A wire network of eight cells at flux 3/10 per square

· 1 · ·
2 1 3 4
5 5 6 ·
7 · 8 ·

Equal digits mark the unit squares of one cell, and thin wires follow the cells' outlines. With f = 3/10 flux quanta per square, bound the lowest eigenvalue λ of (−i d/ds − a)², where a is the vector potential along a wire and junctions are Kirchhoff. In a superconductor, λ sets the Little–Parks shift of Tc.

Bounds are rounded outwards (lower ones down, upper ones up). Percentages come from the printed bounds.

From the picture's lower left corner, the junctions are at A(1, 3), B(2, 3), C(3, 3), D(0, 2), E(1, 2), F(2, 2), G(3, 2), H(0, 1), I(1, 1), J(2, 1), K(3, 1). A ring of length P whose flux is δ from an integer costs at least (2πδ/P)². Share out each wire's kinetic energy among rings:

cells enclosed | wires | P | flux | level | share | share×level ≥
1 | AB AE BF EF | 6 | 3/5 | 4π²/225 | 1/2 | 0.087
2 | AD AE DE | 4 | 3/10 | 9π²/400 | 1/2 | 0.111
4 | CG CG′ | 4 | 3/10 | 9π²/400 | 1/2 | 0.111
5 | DE DH EF FJ HI IJ | 6 | 3/5 | 4π²/225 | 1/2 | 0.087
7 | HI HI′ | 4 | 3/10 | 9π²/400 | 1/2 | 0.111
8 | JK JK′ | 4 | 3/10 | 9π²/400 | 1/2 | 0.111
3, 4 | BC BF CG′ FG | 6 | 3/5 | 4π²/225 | 1/2 | 0.087
6, 8 | FG FJ GK JK′ | 6 | 3/5 | 4π²/225 | 1/2 | 0.087
1, 2, 3, 5, 6, 7 | AB AD BC CG DH GK HI′ IJ JK | 14 | 12/5 | 4π²/1225 | 1/2 | 0.016

No wire's shares may exceed 1 in all, and each wire collects share×level from every ring through it. The phase θ is for later.

wire | cells beside it | ℓ | θ = 2πf∫x dy | share used | cost per probability
AB | 1 | 3 | −3π/5 | 1 | 0.087 + 0.016 = 0.103
AD | 2 | 2 | 0 | 1 | 0.111 + 0.016 = 0.127
AE | 1, 2 | 1 | −3π/5 | 1 | 0.087 + 0.111 = 0.198
BC | 3 | 1 | 0 | 1 | 0.087 + 0.016 = 0.103
BF | 1, 3 | 1 | −6π/5 | 1 | 0.087 + 0.087 = 0.174
CG | 3, 4 | 1 | −9π/5 | 1 | 0.111 + 0.016 = 0.127
CG′ | 4 | 3 | −12π/5 | 1 | 0.111 + 0.087 = 0.198
DE | 2, 5 | 1 | 0 | 1 | 0.111 + 0.087 = 0.198
DH | 5 | 1 | 0 | 1 | 0.087 + 0.016 = 0.103
EF | 1, 5 | 1 | 0 | 1 | 0.087 + 0.087 = 0.174
FG | 3, 6 | 1 | 0 | 1 | 0.087 + 0.087 = 0.174
FJ | 5, 6 | 1 | −6π/5 | 1 | 0.087 + 0.087 = 0.174
GK | 6 | 1 | −9π/5 | 1 | 0.087 + 0.016 = 0.103
HI | 5, 7 | 1 | 0 | 1 | 0.087 + 0.111 = 0.198
HI′ | 7 | 3 | 3π/5 | 1 | 0.111 + 0.016 = 0.127
IJ | 5 | 1 | 0 | 1 | 0.087 + 0.016 = 0.103
JK | 6, 8 | 1 | 0 | 1 | 0.111 + 0.016 = 0.127
JK′ | 8 | 3 | 3π/5 | 1 | 0.111 + 0.087 = 0.198

The cheapest wire bounds the whole, so λ ≥ 0.103, set by AB, BC, DH, GK and IJ. From above, London's trial state has constant modulus. If its phase winds (1, 0, 0, 0, 1, 0, 0, 0) times around the cells, its loop currents 2πj obey Kirchhoff's equations, with lengths as resistances and winding − flux as the source:

6j₁ − j₂ − j₃ − j₅ = 1 − 3/5
−j₁ + 4j₂ − j₅ = −3/10
−j₁ + 4j₃ − j₄ − j₆ = −3/10
−j₃ + 4j₄ = −3/10
−j₁ − j₂ + 6j₅ − j₆ − j₇ = 1 − 3/5
−j₃ − j₅ + 4j₆ − j₈ = −3/10
−j₅ + 4j₇ = −3/10
−j₆ + 4j₈ = −3/10

Thus j ≈ (0.04245, −0.05624, −0.12168, −0.10542, 0.03260, −0.12376, −0.06685, −0.10594), and Σj×(right side) ≈ 0.2040. Times 4π², over the total length 27, this gives λ ≤ 0.2983. The windings (0, 0, 1, 0, 1, 0, 0, 0) give the next-lowest value, 0.3769.

Solving on each wire gives an exact count. The levels below k² number Σ⌊kℓ/π⌋ plus the negative pivots of the Hermitian matrix with diagonal Σ cot kℓ and off-diagonals −Σexp(iθ)/sin kℓ.

Here every kℓ is below π, so only the pivots count.

k | pivots, A to K | count
0.491 | 2.64, 3.46, 2.54, 3.77, 2.48, 4.25, 3.15, 1.71, 1.38, 1.34, 0.019 | 0
0.4911 | 2.64, 3.45, 2.54, 3.77, 2.48, 4.25, 3.15, 1.70, 1.38, 1.33, −0.0019 | 1

The count gives 0.241081 ≤ λ ≤ 0.241180. The rings reach 43% of that upper bound, and London's exceeds it by 24%.

The three methods at this and other fields:

flux f | rings' bound, best shares | λ | London's bound | windings
1/12 | 0.0354 | 0.0607 to 0.0608 | 0.0624 | (0, 0, 0, 0, 0, 0, 0, 0)
1/6 | 0.0867 | 0.156 to 0.157 | 0.189 | (0, 0, 0, 0, 1, 0, 0, 0)
1/4 | 0.118 | 0.212 to 0.213 | 0.258 | (1, 0, 0, 0, 1, 0, 0, 0)
3/10 | 0.106 | 0.241081 to 0.241180 | 0.299 | (1, 0, 0, 0, 1, 0, 0, 0)
1/3 | 0.0772 | 0.253 to 0.254 | 0.351 | (1, 0, 0, 0, 1, 0, 0, 0)
5/12 | 0.0503 | 0.273 to 0.274 | 0.410 | (1, 0, 0, 0, 1, 1, 0, 0)
1/2 | 0.126 | 0.288 to 0.289 | 0.456 | (1, 0, 1, 0, 1, 0, 1, 1)